Concavity between exact solutions for a cosh-type well in three-dimensional hyperbolic space

(a) A particle in three-dimensional hyperbolic space of curvature −1 has H = −∇² + V with V = 4 cosh⁴r − 30 cosh²r (ħ²/2m = 1), where r is the distance from a fixed point. E₀ is its lowest energy. Enclose E₀ using nearby potentials whose lowest states are known in closed form.
(b) As in (a), with V = 9 cosh⁴r − 48 cosh²r.

Bounds, including those on roots, are rounded outwards (lower ones down, upper ones up). Gaps and percentages come from the rounded numbers as printed.

(a) The ground state has no node, so work among radial states. Here ∇²ψ = ψ″ + 2ψ′ coth r, with weight sinh²r. Put y = sech²r ∈ (0, 1], so that y′ = −2y tanh r, tanh²r = 1 − y and V = 4/y² − 30/y.

Let λ be the coefficient of 1/y in V, here −30. The lowest level E(λ) is a minimum of linear functions, so it is concave. With φ = e^(−cosh²r) cosh r,
  Hφ = [(λ + 16)/y − 9]φ
  H((1/y)φ) = [(λ + 24)/y² − 29/y + 6]φ
  H((1/y²)φ) = [(λ + 32)/y³ − 57/y² + 20/y]φ
  H((1/y³)φ) = [(λ + 40)/y⁴ − 93/y³ + 42/y²]φ
At λ = −8N − 16, H keeps polynomials of degree N in 1/y, times φ. The N + 1 eigenfunctions so found have at most N nodes, so they are the lowest.

N = 0, λ = −16: E = −9.

N = 1, λ = −24: the matrix [[−9, 6], [−8, −29]] has the characteristic polynomial E² + 38E + 309, with lowest root −19 − 2√13, between −26.2112 and −26.2111.

N = 2, λ = −32: the matrix [[−9, 6, 0], [−16, −29, 20], [0, −8, −57]] has the characteristic polynomial E³ + 95E² + 2683E + 21789, with lowest root between −50.2003 and −50.2002.

N = 3, λ = −40: the matrix [[−9, 6, 0, 0], [−24, −29, 20, 0], [0, −16, −57, 42], [0, 0, −8, −93]] has the characteristic polynomial E⁴ + 188E³ + 12062E² + 307596E + 2550825, with lowest root between −82.1439 and −82.1438.

The chord from N = 1 to 2 lies under the curve, so E₀ ≥ (1/4)(−26.2112) + (3/4)(−50.2003) ≥ −44.2031. The chord from N = 3 to 2, continued, lies over it: E₀ ≤ (5/4)(−50.2002) − (1/4)(−82.1439) ≤ −42.2142. The chord from N = 0 to 1, continued, lies over it: E₀ ≤ (7/4)(−26.2111) − (3/4)(−9) ≤ −39.1194.

So −44.2031 ≤ E₀ ≤ −42.2142, a gap of 16% of the zero-point energy (12.8). Numerically (uncertified) E₀ ≈ −43.46839. On the same scale the lower bound misses it by 5.7%, and the upper bounds −42.2142 and −39.1194 by 9.8% and 34%.

(b) Put y = sech²r ∈ (0, 1], so that y′ = −2y tanh r, tanh²r = 1 − y and V = 9/y² − 48/y.

Let λ be the coefficient of 1/y in V, here −48. With φ = e^(−(3/2)cosh²r) cosh r,
  Hφ = [(λ + 27)/y − 12]φ
  H((1/y)φ) = [(λ + 39)/y² − 36/y + 6]φ
  H((1/y²)φ) = [(λ + 51)/y³ − 68/y² + 20/y]φ
  H((1/y³)φ) = [(λ + 63)/y⁴ − 108/y³ + 42/y²]φ
At λ = −12N − 27, H keeps polynomials of degree N in 1/y, times φ.

N = 0, λ = −27: E = −12.

N = 1, λ = −39: the matrix [[−12, 6], [−12, −36]] has the characteristic polynomial E² + 48E + 504, with lowest root −24 − 6√2, between −32.4853 and −32.4852.

N = 2, λ = −51: the matrix [[−12, 6, 0], [−24, −36, 20], [0, −12, −68]] has the characteristic polynomial E³ + 116E² + 4080E + 42048, with lowest root between −58.6876 and −58.6875.

N = 3, λ = −63: the matrix [[−12, 6, 0, 0], [−36, −36, 20, 0], [0, −24, −68, 42], [0, 0, −12, −108]] has the characteristic polynomial E⁴ + 224E³ + 17424E² + 548352E + 5707584, with lowest root between −92.5761 and −92.576.

The chord from N = 1 to 2 lies under the curve, so E₀ ≥ (1/4)(−32.4853) + (3/4)(−58.6876) ≥ −52.1371. The chord from N = 3 to 2, continued, lies over it: E₀ ≤ (5/4)(−58.6875) − (1/4)(−92.5761) ≤ −50.2153. The chord from N = 0 to 1, continued, lies over it: E₀ ≤ (7/4)(−32.4852) − (3/4)(−12) ≤ −47.8491.

A rough trial state does no better. Take ψ = (1 − y)φ with φ = sech⁶r, so that ψ′/φ = (8y − 6) tanh r. Averaging over the normalized φ², ⟨yⁿ⁺¹⟩/⟨yⁿ⟩ = 2(n + 5)/(2n + 13), so ⟨1/y²⟩ = 33/16, ⟨1/y⟩ = 11/8, ⟨y⟩ = 10/13, ⟨y²⟩ = 8/13 and ⟨y³⟩ = 112/221. Then
  norm = ⟨1 − 2y + y²⟩ = 1 − 20/13 + 8/13 = 1/13
  kinetic = ⟨36 − 132y + 160y² − 64y³⟩ = 36 − 1320/13 + 1280/13 − 7168/221 = 108/221
  potential = ⟨9/y² − 66/y + 105 − 48y⟩ = 297/16 − 363/4 + 105 − 480/13 = −855/208
and E₀ ≤ (108/221 − 855/208)/(1/13) = −12807/272 < −47.0845.

So −52.1371 ≤ E₀ ≤ −50.2153, a gap of 15% of the zero-point energy (12.5). Numerically (uncertified) E₀ ≈ −51.45570. On the same scale the lower bound misses it by 5.5%, and the upper bounds −50.2153, −47.8491 and −47.0845 by 9.9%, 29% and 35%.